A donor in a parabolic dot

The confinement has ω_x = 0.1, ω_y = 0.25 and ω_z = 0.5. In effective atomic units and without spin, H = ½p² + 0.005x² + 0.03125y² + 0.125z² − 1/r. Enclose E, the lowest level with odd parity under x → −x, even parity under y → −y and odd parity under z → −z, in the 3D continuum.

Bounds, including intermediate ones, are rounded outwards (lower ones down, upper ones up). Gaps and percentages come from the printed numbers.

Expanded, H = H₀ − 1/r with H₀ = ½p² + 0.005x² + 0.03125y² + 0.125z². Its normal modes have Ω = 0.1 along x, with one quantum of 0.1 for the odd parity; Ω = 0.25 along y; Ω = 0.5 along z, with one quantum of 0.5 for the odd parity. So its spectrum in the sector starts at E₀ = 1.025.

Dropping the harmonic terms leaves the Coulomb level n = 3, so E ≥ −1/18. Giving 0.15p² to the attraction puts its level n = 3 at −(1/18)/0.3. Then H₀ − 0.15p² starts at 1.025·√0.7 ≥ 0.8575. Together, E ≥ 0.6723. From above, the trial function r² e^(−λr) with nℓ, abs(m) = 3d, 1 has ⟨H⟩ = 0.5λ² − (1/3)λ + 0.8425/λ², and λ = 1.2 gives E ≤ 0.9051.

To prove E ≥ ε, show that H − ε has no negative eigenvalue. For a share t of the kinetic energy, write H − ε = [t(p² + λ²)/2 − 1/r] + W. The bracket is diagonal in the Sturmians, which are Coulomb functions with the common exponent λ and ⟨1/r⟩ = 1. Its entries are tλn − 1, with n = radial nodes + ℓ + 1, so only the first few are negative. If W ≥ 0, then W ≥ WP(PWP)⁻¹PW for any projector P (Aronszajn), and with P on a few Sturmians that leaves a finite matrix. For one function φ, with w = ⟨s, Wφ⟩ on each Sturmian s, the determinant changes sign, so that one negative eigenvalue is lifted, if ⟨φ, Wφ⟩ + Σw²/(tλn − 1) < 0. Sturmians left out of a table have w = 0.

Take t = 0.23, λ = 1.3 and ε = 0.702. Then H₀ − 0.115p² starts at 1.025·√0.77 ≥ 0.89943. That is at least ε + tλ²/2 = 0.89635, so W ≥ 0. For the single Sturmian φ with nℓ, abs(m) = 3d, 1,
  Wφ = [3.003/r − 1.547 + 0.005x² + 0.03125y² + 0.125z²]φ.
The table has each operator's element between s and φ at λ = 1. By scaling, w is their sum with the weights −1.547/1.3 = −1.19, 0.005/1.3³ ≈ 0.0022758, 0.03125/1.3³ ≈ 0.014224 and 0.125/1.3³ ≈ 0.056896, plus 3.003 for s = φ.
s (nℓ, abs(m)) | overlap | x² | y² | z² | w | tλn − 1 | w²/(tλn − 1)
3d, 1 | 3 | 18 | 6 | 18 | 0.5834 | −0.103 | −3.304
4d, 1 | −√6/2 | −9√6 | −3√6 | −9√6 | 0.04846 | 0.196 | 0.01198
5d, 1 | 0 | 18√21/7 | 6√21/7 | 18√21/7 | 0.7531 | 0.495 | 1.146
5g, 3 | 0 | 15√2/2 | −15√2/2 | 0 | −0.1267 | 0.495 | 0.03243
5g, 1 | 0 | −45√14/14 | −15√14/14 | 30√14/7 | 0.8280 | 0.495 | 1.385
6d, 1 | 0 | −9√14/14 | −3√14/14 | −9√14/14 | −0.1537 | 0.794 | 0.02975
6g, 3 | 0 | −3√5/2 | 3√5/2 | 0 | 0.04008 | 0.794 | 0.0020
6g, 1 | 0 | 9√35/14 | 3√35/14 | −6√35/7 | −0.2618 | 0.794 | 0.08632
The last column and ⟨φ, Wφ⟩ = 0.5834 add up to −0.027 < 0. That lifts the bracket's only negative entry, so E ≥ 0.702.

A mixture φ = Σ c·s does better, at t = 0.18, λ = 1.5 and ε = 0.717. Then H₀ − 0.09p² starts at 1.025·√0.82 ≥ 0.92817. That covers ε + tλ²/2 = 0.9195. With ⟨X⟩ for ⟨s, Xφ⟩ at λ = 1.5,
  w = ⟨s, Wφ⟩ = 1.23·n·c − 1.842⟨1⟩ + 0.005⟨x²⟩ + 0.03125⟨y²⟩ + 0.125⟨z²⟩.
s (nℓ, abs(m)) | c | ⟨1⟩ | ⟨x²⟩ | ⟨y²⟩ | ⟨z²⟩ | w | tλn − 1 | w²/(tλn − 1)
3d, 1 | 15 | 33.266 | 109.76 | 36.588 | 93.134 | 7.408 | −0.19 | −288.8
4d, 1 | −4 | −21.667 | −159.42 | −53.141 | −125.48 | 2.088 | 0.08 | 54.50
5d, 1 | −1 | 1.6555 | 102.06 | 34.019 | 65.769 | 0.5951 | 0.35 | 1.012
5g, 3 | 0 | 0 | 76.02 | −76.02 | 0 | −1.996 | 0.35 | 11.38
5g, 1 | −2 | −6.667 | −112.9 | −37.62 | 52.71 | 4.829 | 0.35 | 66.63
6d, 1 | 0 | 1.633 | −21.07 | −7.023 | 1.153 | −3.189 | 0.62 | 16.40
6g, 3 | 0 | 0 | −36.34 | 36.34 | 0 | 0.9539 | 0.62 | 1.468
6g, 1 | 0 | 2.108 | 66.50 | 22.17 | 4.090 | −2.346 | 0.62 | 8.877
7d, 1 | 0 | 0 | −6.639 | −2.213 | −14.05 | −1.859 | 0.89 | 3.883
7g, 3 | 0 | 0 | 0.5000 | −0.5000 | 0 | −0.01313 | 0.89 | 1.9e-4
7g, 1 | 0 | 0 | −11.35 | −3.785 | −24.41 | −3.226 | 0.89 | 11.69
7i, 3 | 0 | 0 | −15.70 | 15.70 | 0 | 0.4121 | 0.89 | 0.19
7i, 1 | 0 | 0 | 24.82 | 8.273 | −33.09 | −3.754 | 0.89 | 15.83
8d, 1 | 0 | 0 | 2.850 | 0.9501 | 3.898 | 0.5312 | 1.16 | 0.24
8g, 3 | 0 | 0 | 2.372 | −2.372 | 0 | −0.06227 | 1.16 | 0.0033
8g, 1 | 0 | 0 | −0.8918 | −0.2973 | 7.781 | 0.9589 | 1.16 | 0.79
8i, 3 | 0 | 0 | 4.195 | −4.195 | 0 | −0.1101 | 1.16 | 0.010
8i, 1 | 0 | 0 | −6.633 | −2.211 | 8.844 | 1.003 | 1.16 | 0.87
Here Σ cw = 92.51 and the last column sums to −95.03. Their total is negative, so E ≥ 0.717.

Now P takes all Sturmians with n ≤ N. The upper bound is Rayleigh–Ritz's in the same shells, with its own λ, and both are checked in interval arithmetic.
N | functions | λ | t | lower | upper | gap/binding | seconds, given λ
3 | 1 | 1.4 | 0.21 | 0.705 | 0.91 | 0.70 | 0.01
4 | 2 | 1.8 | 0.146 | 0.707 | 0.86 | 0.52 | 0.01
5 | 5 | 1.5 | 0.182 | 0.7222 | 0.767 | 0.15 | 0.02
7 | 14 | 1.5 | 0.1787 | 0.7276 | 0.7381 | 0.036 | 0.02
9 | 30 | 2 | 0.1167 | 0.72967 | 0.7326 | 0.0099 | 0.03
12 | 70 | 2 | 0.1165 | 0.730445 | 0.73074 | 0.0010 | 0.07
16 | 168 | 2 | 0.1164 | 0.730509 | 0.7305269 | 6.1e-5 | 0.3
22 | 440 | 3 | 0.05865 | 0.73052023 | 0.73052058 | 1.2e-6 | 2
The binding energy obeys 0.29447942 ≤ E₀ − E ≤ 0.29447977, and relative gaps use its lower end. The earlier lower bounds fall short of the best upper one by 267% (free atom), 20% (shared kinetic energy), 9.7% (one-function projection) and 4.6% (mixture). For a host like ZnSe (mass 0.16, permittivity 9) the energy unit is 53.8 meV, so this level lies about 15.8 meV below E₀.

Keeping only the lowest angular momenta, at N = 16 and the same λ, with t searched afresh:
max ℓ | its weight in ψ at N = 22 (uncertified) | lower | upper
2 | 0.8105 | 0.711 | 0.85
4 | 0.1606 | 0.7266 | 0.755
6 | 0.0248 | 0.72984 | 0.7358
8 | 0.0036 | 0.73040 | 0.7316
10 | 5.0e-4 | 0.730477 | 0.73071

The best Ritz function's moments (uncertified), with the first trial's in brackets, are ⟨1/r⟩ ≈ 0.327 (0.400), ⟨x²⟩ ≈ 8.53 (4.17), ⟨y²⟩ ≈ 1.67 (1.39) and ⟨z²⟩ ≈ 2.82 (4.17).

Other levels, bounded the same way:
sector | level | lower | upper | level − E ≥ | ≤
even in x, even in y, even in z | 1 | −0.38385 | −0.38377 | −1.11438 | −1.11429
even in x, even in y, odd in z | 1 | 0.45856 | 0.45859 | −0.27197 | −0.27193
odd in x, even in y, even in z | 1 | 0.17338 | 0.17342 | −0.55715 | −0.55710

The sector's lowest level of H + gz² is concave in g, and its slope is the mean ⟨z²⟩. So the chords between lower bounds at ±g and E ≤ 0.73052058 enclose that mean.
g | lower at g | lower at −g | mean ≥ | ≤
0.002 | 0.73613585 | 0.72486274 | 2.807 | 2.829
0.0001 | 0.73080227 | 0.73023825 | 2.8169 | 2.8233
0.00002 | 0.73057659 | 0.73046376 | 2.800 | 2.841